Is (d, d, π⁻) bound?

With rounded mass ratios and Coulomb forces alone, (d, d, π⁻) has masses 13.4, 13.4 and 1 and charges 1, 1 and −1. In the 3D continuum (ħ = 1),
H = 5p₁²/134 + 5p₂²/134 + p₃²/2 + 1/r₁₂ − 1/r₁₃ − 1/r₂₃.
E is the bottom of the spectrum at zero total momentum, with no exchange symmetry imposed.

Final and intermediate bounds are rounded outwards (lower ones down, upper ones up), with their coefficients rounded in the safe direction and the limit on ε down. Percentages come from the printed numbers.

1. The threshold. The atom 13 has reduced mass 67/72 and energy −67/144, so binding means E < −67/144 ≈ −0.46528.

2. One exponential. Any state's mean energy bounds E from above. Put r₁₂ = x + y, r₁₃ = x + z, r₂₃ = y + z, with volume r₁₂r₁₃r₂₃ dx dy dz. For the weight exp(−αx − βy − γz), let Π = αβγ. In units of 1/Π³, the overlap (the integral of 1) is 2(α + β + γ)(αβ + αγ + βγ) − 4Π, and the integral of 1/r₁₂ is 2α²β² + (α + β + γ)Π. By parts, ψ = e^(−F) has ⟨p²⟩ = ⟨∇²F⟩/2. Between two exponentials with exponents a, b and a′, b′ at a particle, its p² gives (a + b)(a′ + b′) − (ab′ + a′b)(1 − cos θ), with θ the angle there, and the integral of 1 − cos θ₁ is 4α²(β + γ). Take ψ = exp(−r₁₂/2 − 13r₂₃/2).
ψ² has (α, β, γ) = (1, 14, 13), Π = 182 and overlap 2·28·209 − 4·182 = 10976. 1/r₁₂ gives 2·14² + 5096 = 5488, 1/r₁₃ gives 2·13² + 5096 = 5434 and 1/r₂₃ gives 2·182² + 5096 = 71344.
Then p₁² gives (1/2)·5488 = 2744, p₂² gives (1/2)·5488 + (13/2)·71344 = 466480 and p₃² gives (13/2)·71344 = 463736. The kinetic energy is (5/134)·2744 + (5/134)·466480 + (1/2)·463736 = 16708216/67 and the net attraction is −5488 + 5434 + 71344 = 71290.
Multiplying the exponents by λ gives ⟨H⟩ ≤ 22.7202λ² − 6.49508λ. At λ ≈ 0.1429, E ≤ −6.49508²/(4·22.7202) ≤ −0.46419. That is 0.23% above −67/144.

3. Two exponentials. Take ψ = φ + χ, with φ = exp(−r₁₂ − 9r₁₃ − 2r₂₃) and χ = exp(−r₁₂ − 2r₁₃ − 9r₂₃).
φ² has (α, β, γ) = (20, 6, 22), Π = 2640 and overlap 2·48·692 − 4·2640 = 55872. 1/r₁₂ gives 2·120² + 126720 = 155520, 1/r₁₃ gives 2·440² + 126720 = 513920 and 1/r₂₃ gives 2·132² + 126720 = 161568.
Then p₁² gives 155520 + 9·513920 = 4780800, p₂² gives 155520 + 2·161568 = 478656 and p₃² gives 9·513920 + 2·161568 = 4948416. The kinetic energy is (5/134)·4780800 + (5/134)·478656 + (1/2)·4948416 = 178920576/67 and the net attraction is −155520 + 513920 + 161568 = 519968.
φχ has (α, β, γ) = (13, 13, 22), Π = 3718 and overlap 2·48·741 − 4·3718 = 56264. 1/r₁₂ gives 2·169² + 178464 = 235586, 1/r₁₃ gives 2·286² + 178464 = 342056 and 1/r₂₃ gives 2·286² + 178464 = 342056. The three 1 − cos θ give 23660, 23660 and 50336.
Then p₁² gives 30·56264 − 11·23660 = 1427660, p₂² gives 30·56264 − 11·23660 = 1427660 and p₃² gives 121·56264 − 85·50336 = 2529384. The kinetic energy is (5/134)·1427660 + (5/134)·1427660 + (1/2)·2529384 = 91872664/67 and the net attraction is −235586 + 342056 + 342056 = 448526.
χ² mirrors φ², so φχ counts with the relative weight (120/169)³ ≈ 0.3580005. The sums are about 76014.54 for the norm, 3161359 for the kinetic energy and 680540.5 for the attraction.
Multiplying the exponents by λ gives ⟨H⟩ ≤ 41.5889λ² − 8.95276λ. At λ ≈ 0.1076, E ≤ −8.95276²/(4·41.5889) ≤ −0.48181.

Result: E ≤ −0.48181. The system is bound by at least 0.48181 − 67/144 ≥ 0.01653, or about 3.6% of the atom's binding energy, which step 2's state missed. A large basis gives −0.51754 (uncertified), so the proof finds about 32% of the binding.
Step 3's state has ⟨1/r₁₂⟩ ≤ 0.340, ⟨1/r₁₃⟩ ≈ 0.651 and ⟨1/r₂₃⟩ ≈ 0.651. So it stays below −67/144 while the coefficient of 1/r₁₂ is under 1 + 0.01653/0.340 ≥ 1.048. Its symmetry also makes ⟨H⟩ the same for the inverse masses 5/67 ± ε, whose threshold is −(1/2)/(72/67 − ε). Since 72/67 − (1/2)/0.48181 > 0.036, those bind for all ε ≤ 0.036.